Three lower bounds compared for a quadratic-plus-quartic potential in three dimensions

(a) A particle in three dimensions has H = −∇² + V with V = r⁴ + r² (ħ²/2m = 1). E₀ is its lowest energy with angular momentum ℓ = 2. Bound E₀ by a solvable potential, by a factorization and by Temple's inequality.
(b) As in (a), with V = 4r⁴ + r².

Bounds are rounded outwards (lower ones down, upper ones up). Gaps, percentages and ratios of misses come from the rounded numbers as printed.

(a) Writing ψ = r²Yf(r), with Y a spherical harmonic, makes f a radial function in 7 dimensions, with ∇²f = f″ + 6f′/r and weight r⁶.

The harmonic potential V₀ = 4r² has levels eₙ = 2(4n + 7). Since
  V − V₀ + 9/4 = r⁴ − 3r² + 9/4 = (r² − 3/2)² ≥ 0
min–max gives E₀ ≥ 14 − 9/4 = 47/4.

For real W(r), integrating ‖f′ + Wf‖² by parts gives H = A†A + U, with A = d/dr + W and U = V + div W − W², where div W = W′ + 6W/r (it is enough to treat f that vanish near r = 0). As A†A ≥ 0, E₀ ≥ inf U, and a number lies under U if the difference can be written with no negative term. With W = br² + ar, U = (1 − b²)r⁴ − 2abr³ + (1 − a²)r² + 8br + 7a, and inf U is largest near a = 1.74 and b = 0.314. For W = 7r²/25 + 44r/25,
  div W = 56r/25 + 308/25 and W² = 49r⁴/625 + 616r³/625 + 1936r²/625
  U = 576r⁴/625 − 616r³/625 − 1311r²/625 + 56r/25 + 308/25
  U − 97/8 = r(r − 4/3)²(576r/625 + 184/125) + (71/375)(r − 1)² + 2r/1125 + 17/3000 ≥ 0
so E₀ ≥ 97/8 = 12.125.

Let E₁ be the next level in this sector. The harmonic potential V₀ = 25r²/4 has levels eₙ = (5/2)(4n + 7). Since
  V − V₀ + 441/64 = r⁴ − 21r²/4 + 441/64 = (r² − 21/8)² ≥ 0
min–max gives E₁ ≥ 55/2 − 441/64 = 1319/64 > 41/2. If E₁ ≥ ρ, then (H − E₀)(H − ρ) ≥ 0, so a state of mean energy η < ρ and variance σ² gives Temple's bounds η − σ²/(ρ − η) ≤ E₀ ≤ η.

For f = φ = e^(−7r²/6), (H − 49/3)f = (r⁴ − 40r²/9)φ. Averaging over the normalized φ², ⟨rⁿ⁺²⟩/⟨rⁿ⟩ = 3(n + 7)/14, so ⟨r²⟩ = 3/2, ⟨r⁴⟩ = 81/28, ⟨r⁶⟩ = 2673/392 and ⟨r⁸⟩ = 104247/5488. Then
  (f, (H − 49/3)f) = ⟨r⁴ − 40r²/9⟩ = 81/28 − 20/3 = −317/84
  ‖(H − 49/3)f‖² = ⟨r⁸ − 80r⁶/9 + 1600r⁴/81⟩ = 104247/5488 − 2970/49 + 400/7 = 85207/5488
so η = 49/3 − 317/84 = 1055/84 and σ² = 85207/5488 − (317/84)² = 3965/3087. Thus E₀ ≥ 1055/84 − (3965/3087)/(41/2 − 1055/84) > 12.397.

So 12.397 ≤ E₀ ≤ 12.560, a gap of 1.3% of the height above the bottom of the well. Numerically (uncertified) E₀ ≈ 12.4856. On the same scale the lower bounds 11.750, 12.125 and 12.397 miss it by 5.9%, 2.9% and 0.71%, and the upper by 0.60%. Here Temple's inequality comes 0.3606/0.0886 ≈ 4.1 times closer than the factorization.

(b) The harmonic potential V₀ = 9r² has levels eₙ = 3(4n + 7). Since
  V − V₀ + 4 = 4r⁴ − 8r² + 4 = 4(r² − 1)² ≥ 0
min–max gives E₀ ≥ 21 − 4 = 17.

With W = br² + a, U = (4 − b²)r⁴ + (1 − 2ab)r² + 8br − a² + 6a/r, and inf U is largest near a = 1.27 and b = 1.98. For W = 39r²/20 + 13/10,
  div W = 78r/5 + 39/(5r) and W² = 1521r⁴/400 + 507r²/100 + 169/100
  U = 79r⁴/400 − 407r²/100 + 78r/5 − 169/100 + 39/(5r)
  r(U − 89/5) = 79r⁵/400 − 407r³/100 + 78r²/5 − 1949r/100 + 39/5 = (r − 1)²[(r − 2)²(79r/400 + 237/200) + 189r/400 + 3081/1600] + (507/320)(r − 11/13)² ≥ 0
so E₀ ≥ 89/5 = 17.8.

The harmonic potential V₀ = 16r² has levels eₙ = 4(4n + 7). Since
  V − V₀ + 113/8 = 4r⁴ − 15r² + 113/8 = 4(r² − 15/8)² + 1/16 ≥ 0
min–max gives E₁ ≥ 44 − 113/8 = 239/8.

For f = φ = e^(−7r²/4), (H − 49/2)f = (4r⁴ − 45r²/4)φ. Averaging over the normalized φ², ⟨rⁿ⁺²⟩/⟨rⁿ⟩ = (n + 7)/7, so ⟨r²⟩ = 1, ⟨r⁴⟩ = 9/7, ⟨r⁶⟩ = 99/49 and ⟨r⁸⟩ = 1287/343. Then
  (f, (H − 49/2)f) = ⟨4r⁴ − 45r²/4⟩ = 36/7 − 45/4 = −171/28
  ‖(H − 49/2)f‖² = ⟨16r⁸ − 90r⁶ + 2025r⁴/16⟩ = 20592/343 − 8910/49 + 18225/112 = 224577/5488
so η = 49/2 − 171/28 = 515/28 and σ² = 224577/5488 − (171/28)² = 9945/2744. Thus E₀ ≥ 515/28 − (9945/2744)/(239/8 − 515/28) > 18.07.

So 18.07 ≤ E₀ ≤ 18.40, a gap of 1.8% of the height above the bottom of the well. Numerically (uncertified) E₀ ≈ 18.271. On the same scale the lower bounds 17.00, 17.80 and 18.07 miss it by 7.0%, 2.6% and 1.1%, and the upper by 0.71%. Here Temple's inequality comes 0.471/0.201 ≈ 2.3 times closer than the factorization.